Spin conditions in density-matrix bounds: GeC, (6e, 6o)

The bond length is set to 1.80 Å. H is the Coulomb Hamiltonian of 6 electrons in the 6 natural orbitals of a CASSCF/cc-pVTZ solution, averaged equally over ³B₁ and ¹A₁, with 16 inner orbitals (9 a₁, 1 a₂, 3 b₁, 3 b₂) kept full. This finite model is defined by its integrals in double precision, and its lower bounds say nothing about the continuum.

Orbitals (C2v labels; main atomic weights):
1 (a₁): σ*; Ge 4s 46%, C 2s 27%
2 (b₂): π; C 2p 55%, Ge 4p 44%
3 (b₁): π; C 2p 61%, Ge 4p 39%
4 (a₁): σ; C 2p 61%, Ge 4p 22%
5 (b₂): π*; Ge 4p 55%, C 2p 45%
6 (b₁): π*; Ge 4p 60%, C 2p 39%

The determinant Φ with occupations |221100⟩ and unpaired spins up lies at −2113.0803 hartree. E is H's lowest triplet eigenvalue, in millihartree (mEh) from there, and −E will be called the correlation energy. How much does each way of imposing the spin tighten the lower bound, and can the bounds order the triplet and the singlet of this H?

Energy bounds are rounded outwards (lower ones down, upper ones up). The gaps and percentages that follow come from the printed numbers.

⟨H⟩ is linear in the one- and two-electron density matrices (the moments), so its minimum under conditions that every state obeys is a lower bound, here certified in interval arithmetic. The minimizing moments are called the optimum. With annihilators a, occupations n = a†a and their total N, ⟨B†B⟩ ≥ 0 for any linear combination B of monomials aa (D), a†a† (Q) or a†a (G). For aaa (T1) or a†aa (T2), the three-electron terms cancel in ⟨B†B + BB†⟩ ≥ 0. T2′ is ⟨B†B + CC†⟩ ≥ 0, where C is of type a†aa and B adds single annihilators to it.

Full CI (48 ³B₁ functions) gives a state Ψ with the leading weights |221100⟩ 0.853, |201120⟩ 0.038, |210111⟩ 0.020, |211110⟩ 0.018, |120201⟩ 0.016, |111210⟩ 0.014 and occupations 1.925, 1.855, 0.960, 1.041, 0.151, 0.069. Another triplet lies only about 2.6 mEh higher, so an optimum may resemble a mixture of states more than Ψ. Ψ proves E ≤ −84.023 and is numerically exact, so a lower bound's gap to that is its own slack. The lowest singlet (¹A₁, led by |222000⟩ 0.729, |121101⟩ 0.037) is at most −70.388, the lowest quintet (⁵B₁, led by |211110⟩ 0.908, |110211⟩ 0.035) is at most 7.6 and the lowest septet (⁷A₁, led by |111111⟩ 1.00) is at most 137.7.

With only ⟨X(N − 6)⟩ = 0, for X = 1 or a†a, every spin is admitted. ⟨X(S_z − 1)⟩ = 0 admits every S ≥ 1. ⟨S²⟩ = 2 on spin-averaged moments admits mixtures, such as 2/3 singlet and 1/3 quintet (2/3×0 + 1/3×6 = 2). Those trial states give 2/3×(−70.388) + 1/3×7.6 ≈ −44.4, which is above E, so this mixture does no harm. One can also fix ⟨S²⟩ together with any S_z of the triplet. In the top component, S_z = 1, which is Ψ's and has 4 ↑ and 2 ↓ electrons, ⟨S₋S₊⟩ = 2 − 1×2 = 0, so ⟨XS₊⟩ = 0 as well.

Lower bounds on E, with gaps over the correlation energy:
imposed | moments | DQG | DQG+T1 | DQG+T1+T2′ | seconds | ⟨S²⟩ at DQG
no spin | 120 | −124.2 (48%) | −104.4 (24%) | −90.30 (7.5%) | 0.05/0.09/0.3 | 1.75
S², averaged | 120 | −123.7 (47%) | −102.37 (22%) | −89.97 (7.1%) | 0.07/0.1/0.3 | 2.00
S_z = 1 alone | 276 | −98.05 (17%) | −89.50 (6.5%) | −85.725 (2.0%) | 0.1/0.2/1.1 | 2.20
S², S_z = 0 | 276 | −122.2 (45%) | −101.28 (21%) | −89.49 (6.5%) | 0.1/0.2/1.1 | 2.00
S², S_z = 1, S₊ | 276 | −96.38 (15%) | −89.14 (6.1%) | −85.332 (1.6%) | 0.1/0.2/1.2 | 2.00

The top component closes 69% of the averaged DQG gap.

With S_z = 1 alone, the DQG optimum breaks ⟨XS₊⟩ = 0 for X = a†₃↓a₃↑.
term of XS₊ | Ψ | that optimum
a†₁↑a†₃↓a₃↑a₁↓ | 0.001 | −0.001
a†₂↑a†₃↓a₃↑a₂↓ | −0.005 | 0.021
n₃↓ − n₃↑n₃↓ | 0.003 | 0.036
a†₃↓a†₄↑a₄↓a₃↑ | 0.004 | 0.022
a†₃↓a†₅↑a₅↓a₃↑ | −0.003 | 0.001
a†₃↓a†₆↑a₆↓a₃↑ | 0.000 | −0.004
sum | 0.000 | 0.075

Even in the top component, the DQG optimum violates T1, for example on orbitals 2 [π] and 5 [π*]. For B = a₅↑a₂↓a₂↑ (braces are anticommutators), {B†, B} = n₂↑n₂↓n₅↑ + (1−n₂↑)(1−n₂↓)(1−n₅↑) = 1 − n₂↑ − n₂↓ − n₅↑ + n₂↑n₂↓ + n₂↑n₅↑ + n₂↓n₅↑ has the mean 0.004 in Ψ, but −0.009 in that optimum. Alone, this inequality gives E ≥ −96.30, closing 0.6% of the gap.

There too, the DQG optimum violates T2, for example on orbitals 2, 3 [π] and 5, 6 [π*]. Take B₁ = a†₃↑a₂↓a₂↑ and B₂ = a†₆↑a₅↑a₂↓.
rounded mean of | Ψ | DQG
{B₁†, B₁} = n₂↑n₂↓(1−n₃↑) + (1−n₂↑)(1−n₂↓)n₃↑ = n₃↑ + n₂↑n₂↓ − n₂↑n₃↑ − n₂↓n₃↑ | 0.062 | 0.066
{B₂†, B₂} = n₂↓n₅↑(1−n₆↑) + (1−n₂↓)(1−n₅↑)n₆↑ | 0.033 | 0.019
{B₁†, B₂} = −[n₂↓ + (1−n₂↓)]a†₂↑a†₆↑a₅↑a₃↑ = −a†₂↑a†₆↑a₅↑a₃↑ | −0.041 | −0.052
In the last column the cross term's size exceeds the Cauchy–Schwarz limit √(0.066×0.019) = 0.035. For B = B₁ + B₂, ⟨B†B + BB†⟩ = 0.066 + 0.019 − 2×0.052 = −0.019, against 0.013 in Ψ. Alone, this 2×2 block gives E ≥ −96.13, closing 2.0% of the gap.

With averaged moments, the DQG optimum violates T1, for example on orbitals 2 [π] and 5 [π*]. For B = a₅↑a₂↓a₂↑, {B†, B} = n₂↑n₂↓n₅↑ + (1−n₂↑)(1−n₂↓)(1−n₅↑) = 1 − n₂↑ − n₂↓ − n₅↑ + n₂↑n₂↓ + n₂↑n₅↑ + n₂↓n₅↑ has the mean 0.004 in the averaged Ψ, but −0.039 in that optimum.

The singlet is bounded with averaged moments and ⟨S²⟩ = 0. With the top component's bounds and the two trial energies, that encloses its height above the triplet.
conditions | singlet ≥ | at least | at most
DQG | −95.9 | −95.9 − (−84.023) = −11.877 | −70.388 − (−96.38) = 25.992
DQG+T1 | −83.44 | −83.44 − (−84.023) = 0.583 | −70.388 − (−89.14) = 18.752
DQG+T1+T2′ | −73.37 | −73.37 − (−84.023) = 10.653 | −70.388 − (−85.332) = 14.944
DQG+T1 proves that the triplet is the lower of the two in these orbitals, and the last rung pins the splitting to a width of 4.291, or 31% of the trial energies' difference.